Density-matrix bounds for HPP as the P1–P2 bond stretches, (7e, 6o)

The model geometry is Cs, with these bond lengths in Å: P1–P2 2.00; P2–H 1.44. Angle: H–P2–P1 98°. From there P1–P2 is set to r = 1.7, 2, 2.4, 2.9, 3.4, 4 and 5 Å, the pieces moving rigidly. At each point H is the Coulomb Hamiltonian of 7 electrons in the 6 natural orbitals of a ²A′ CASSCF/def2-SVP solution, with 12 inner orbitals (10 a′, 2 a″) kept full. This finite model is defined by its integrals in double precision, and its lower bounds say nothing about the continuum.

Orbitals at 2 Å (Cs labels; main atomic weights):
1 (a′): mainly s; P1 3s 77%, P2 3p 15%
2 (a′): σ(P1–P2); P1 3p 55%, P2 3p 38%
3 (a″): π(P1–P2); P2 3p 51%, P1 3p 48%
4 (a′): P1 3p
5 (a″): π*(P1–P2); P1 3p 52%, P2 3p 48%
6 (a′): σ*(P1–P2); P1 3p 40%, P2 3p 33%, non-valence 10%

E(r) is H's lowest doublet eigenvalue, in millihartree (mEh) from −681.795 hartree. The correlation energy will mean its depth below Φ, the high-spin determinant of these orbitals with most weight in that state. How do the lower bounds hold up along this path, and what do they prove about its shape?

Energy bounds are rounded outwards (lower ones down, upper ones up). The gaps and percentages that follow come from the printed numbers, and are rounded up where marked ≤.

⟨H⟩ is linear in the one- and two-electron density matrices (the moments), so its minimum under conditions that every state obeys is a lower bound, here certified in interval arithmetic. The minimizing moments are called the optimum. With annihilators a, occupations n = a†a and their total N, ⟨B†B⟩ ≥ 0 for any linear combination B of monomials aa (D), a†a† (Q) or a†a (G). For aaa (T1) or a†aa (T2), the three-electron terms cancel in ⟨B†B + BB†⟩ ≥ 0. With S_z = S = 1/2, the sum rules are ⟨X(N↑ − 4)⟩ = ⟨X(N↓ − 3)⟩ = ⟨XS₊⟩ = 0 for X = 1 or a†a.

Full CI gives the trial state Ψ (²A′), which is numerically exact, so the gaps below are the lower bounds' own slack.
r | natural occupations | weight of Φ | correlation energy | E ≤
1.7 Å | 1.99 1.98 1.95 1.00 0.06 0.02 | 0.96 | 36.1 | 31.150
2 Å | 1.99 1.98 1.88 1.00 0.13 0.03 | 0.91 | 52.9 | −53.199
2.4 Å | 1.99 1.93 1.69 1.00 0.31 0.07 | 0.78 | 88.4 | −33.930
2.9 Å | 2.00 1.75 1.33 1.00 0.67 0.25 | 0.49 | 151 | 5.193
3.4 Å | 2.00 1.44 1.12 1.00 0.88 0.56 | 0.28 | 220 | 21.339
4 Å | 2.00 1.20 1.04 1.00 0.96 0.80 | 0.18 | 287 | 26.187
5 Å | 2.00 1.05 1.01 1.00 0.99 0.95 | 0.14 | 351 | 27.606
At 2.9 Å, 3.4 Å, 4 Å and 5 Å, Φ is a poor reference. It may lie well above the Hartree–Fock determinant, which would make the relative gaps there look smaller.

Lower bounds, with each gap as a share of the correlation energy:
r | DQ | DQG | DQG+T1 | DQG+T1+T2
1.7 Å | −53.9 (236%) | 26.97 (12%) | 30.115 (2.9%) | 31.103 (0.13%)
2 Å | −164.2 (210%) | −58.04 (9.2%) | −55.094 (3.6%) | −53.326 (0.24%)
2.4 Å | −230.6 (222%) | −40.06 (6.9%) | −36.91 (3.4%) | −34.314 (0.43%)
2.9 Å | −309 (208%) | 0.09 (3.4%) | 3.12 (1.4%) | 4.903 (0.19%)
3.4 Å | −367 (177%) | 18.46 (1.3%) | 20.804 (0.24%) | 21.272 (0.030%)
4 Å | −409 (152%) | 25.459 (0.25%) | 26.121 (0.023%) | 26.183 (0.0014%)
5 Å | −462 (139%) | 27.561 (0.013%) | 27.604 (≤ 0.00057%) | 27.605 (≤ 0.00029%)
mean seconds | 0.09 | 0.2 | 0.3 | 2.0

Next is the DQG optimum, uncertified. An eigenvalue is the least value of a condition's mean square over B with coefficients of norm 1 (– if above −10⁻⁵).
r | DQG gap | largest difference from Ψ's occupations | T1 eigenvalue | T2 eigenvalue | gap closed by T1
1.7 Å | 4.18 | 0.0076 | −0.0058 | −0.010 | 75%
2 Å | 4.841 | 0.014 | −0.0056 | −0.0090 | 61%
2.4 Å | 6.13 | 0.011 | −0.012 | −0.017 | 51%
2.9 Å | 5.103 | 0.046 | −0.024 | −0.034 | 59%
3.4 Å | 2.879 | 0.042 | −0.040 | −0.064 | 81%
4 Å | 0.728 | 0.033 | −0.040 | −0.057 | 91%
5 Å | 0.045 | 0.0086 | −0.078 | −0.14 | 96%

At 2 Å, Ψ has the leading weights |222100⟩ 0.914, |220120⟩ 0.044, |221110⟩ 0.016 (digits are occupations of that point's natural orbitals, in order). The DQG optimum violates T1, for example on orbitals 2 [σ(P1–P2)] and 4 [P1 3p]. For B = a₄↓a₄↑a₂↓ (braces are anticommutators), {B†, B} = n₂↓n₄↑n₄↓ + (1−n₂↓)(1−n₄↑)(1−n₄↓) = 1 − n₂↓ − n₄↑ − n₄↓ + n₂↓n₄↑ + n₂↓n₄↓ + n₄↑n₄↓ has the rounded mean 0.000 in Ψ, but −0.002 in that optimum. Alone, this inequality gives E ≥ −58.01, closing 0.6% of the gap.

That optimum also violates T2, for example on orbitals 4 [P1 3p] and 6 [σ*(P1–P2)]. For B = a†₆↓a₄↓a₄↑, {B†, B} = n₄↑n₄↓(1−n₆↓) + (1−n₄↑)(1−n₄↓)n₆↓ = n₆↓ + n₄↑n₄↓ − n₄↑n₆↓ − n₄↓n₆↓ has the mean 0.0003 in Ψ, but −0.0013 in that optimum. Alone, this inequality gains next to nothing.

At 2.4 Å, where the DQG gap is largest in mEh, Ψ has the leading weights |222100⟩ 0.779, |220120⟩ 0.105, |221110⟩ 0.064. The DQG optimum violates T1, for example on orbitals 1 [mainly s], 3 [π(P1–P2)] and 5 [π*(P1–P2)]. Take B₁ = a₃↓a₁↓a₁↑ and B₂ = a₅↓a₅↑a₃↓.
rounded mean of | Ψ | DQG
{B₁†, B₁} = n₁↑n₁↓n₃↓ + (1−n₁↑)(1−n₁↓)(1−n₃↓) = 1 − n₁↑ − n₁↓ − n₃↓ + n₁↑n₁↓ + n₁↑n₃↓ + n₁↓n₃↓ | 0.8187 | 0.8154
{B₂†, B₂} = n₃↓n₅↑n₅↓ + (1−n₃↓)(1−n₅↑)(1−n₅↓) | 0.0023 | −0.0009
{B₁†, B₂} = [n₃↓ + (1−n₃↓)]a†₁↑a†₁↓a₅↓a₅↑ = a†₁↑a†₁↓a₅↓a₅↑ | −0.0356 | −0.0482
The last column's −0.0009 for B₂ is already impossible, and the cross term makes it worse. For B = B₁ + 10B₂, ⟨B†B + BB†⟩ = 0.8154 − 100×0.0009 − 20×0.0482 = −0.2386, against 0.3367 in Ψ. Alone, this 2×2 block gives E ≥ −39.99, closing 1.1% of the gap.

That optimum also violates T2, for example on orbitals 2 [σ(P1–P2)], 5 [π*(P1–P2)] and 6 [σ*(P1–P2)]. Take B₁ = a†₅↑a₆↓a₂↑ and B₂ = a†₅↓a₆↓a₂↓.
rounded mean of | Ψ | DQG
{B₁†, B₁} = n₂↑(1−n₅↑)n₆↓ + (1−n₂↑)n₅↑(1−n₆↓) = n₅↑ − n₂↑n₅↑ + n₂↑n₆↓ − n₅↑n₆↓ | 0.005 | 0.002
{B₂†, B₂} = n₂↓(1−n₅↓)n₆↓ + (1−n₂↓)n₅↓(1−n₆↓) | 0.008 | 0.001
{B₁†, B₂} = −[n₆↓ + (1−n₆↓)]a†₂↑a†₅↓a₅↑a₂↓ = −a†₂↑a†₅↓a₅↑a₂↓ | −0.004 | −0.006
In the last column the cross term's size exceeds the Cauchy–Schwarz limit √(0.002×0.001) = 0.001. For B = B₁ + B₂, ⟨B†B + BB†⟩ = 0.002 + 0.001 − 2×0.006 = −0.009, against 0.005 in Ψ. Alone, this 2×2 block gives E ≥ −39.99, closing 1.1% of the gap.

At 5 Å, Ψ has the leading weights |211111⟩ 0.166, |222100⟩ 0.135, |220120⟩ 0.133. The DQG optimum violates T1, for example on orbitals 2 [σ(P1–P2)], 3 [π(P1–P2)], 5 [π*(P1–P2)] and 6 [σ*(P1–P2)]. Take B₁ = a₆↓a₆↑a₅↑ and B₂ = a₆↓a₃↑a₂↑.
rounded mean of | Ψ | DQG
{B₁†, B₁} = n₅↑n₆↑n₆↓ + (1−n₅↑)(1−n₆↑)(1−n₆↓) = 1 − n₅↑ − n₆↑ − n₆↓ + n₅↑n₆↑ + n₅↑n₆↓ + n₆↑n₆↓ | 0.331 | 0.408
{B₂†, B₂} = n₂↑n₃↑n₆↓ + (1−n₂↑)(1−n₃↑)(1−n₆↓) | 0.055 | 0.024
{B₁†, B₂} = [n₆↓ + (1−n₆↓)]a†₅↑a†₆↑a₃↑a₂↑ = a†₅↑a†₆↑a₃↑a₂↑ | −0.111 | −0.146
In the last column the cross term's size exceeds the Cauchy–Schwarz limit √(0.408×0.024) = 0.099. For B = B₁ + 2B₂, ⟨B†B + BB†⟩ = 0.408 + 4×0.024 − 4×0.146 = −0.080, against 0.107 in Ψ. Alone, this 2×2 block gains next to nothing.

One point's lower bound and another's upper bound enclose E(5 Å) − E(2 Å), which the trial energies put at 80.805.
conditions | at least | at most | width over that
DQG | 27.561 − (−53.199) = 80.76 | 27.606 − (−58.04) = 85.646 | 6.0%
DQG+T1 | 27.604 − (−53.199) = 80.803 | 27.606 − (−55.094) = 82.7 | 2.3%
DQG+T1+T2 | 27.605 − (−53.199) = 80.804 | 27.606 − (−53.326) = 80.932 | 0.16%
DQG proves that 2 Å is the lowest of these points in this orbital space, whereas DQ cannot rule out 1.7 Å, 2.4 Å, 2.9 Å, 3.4 Å, 4 Å or 5 Å.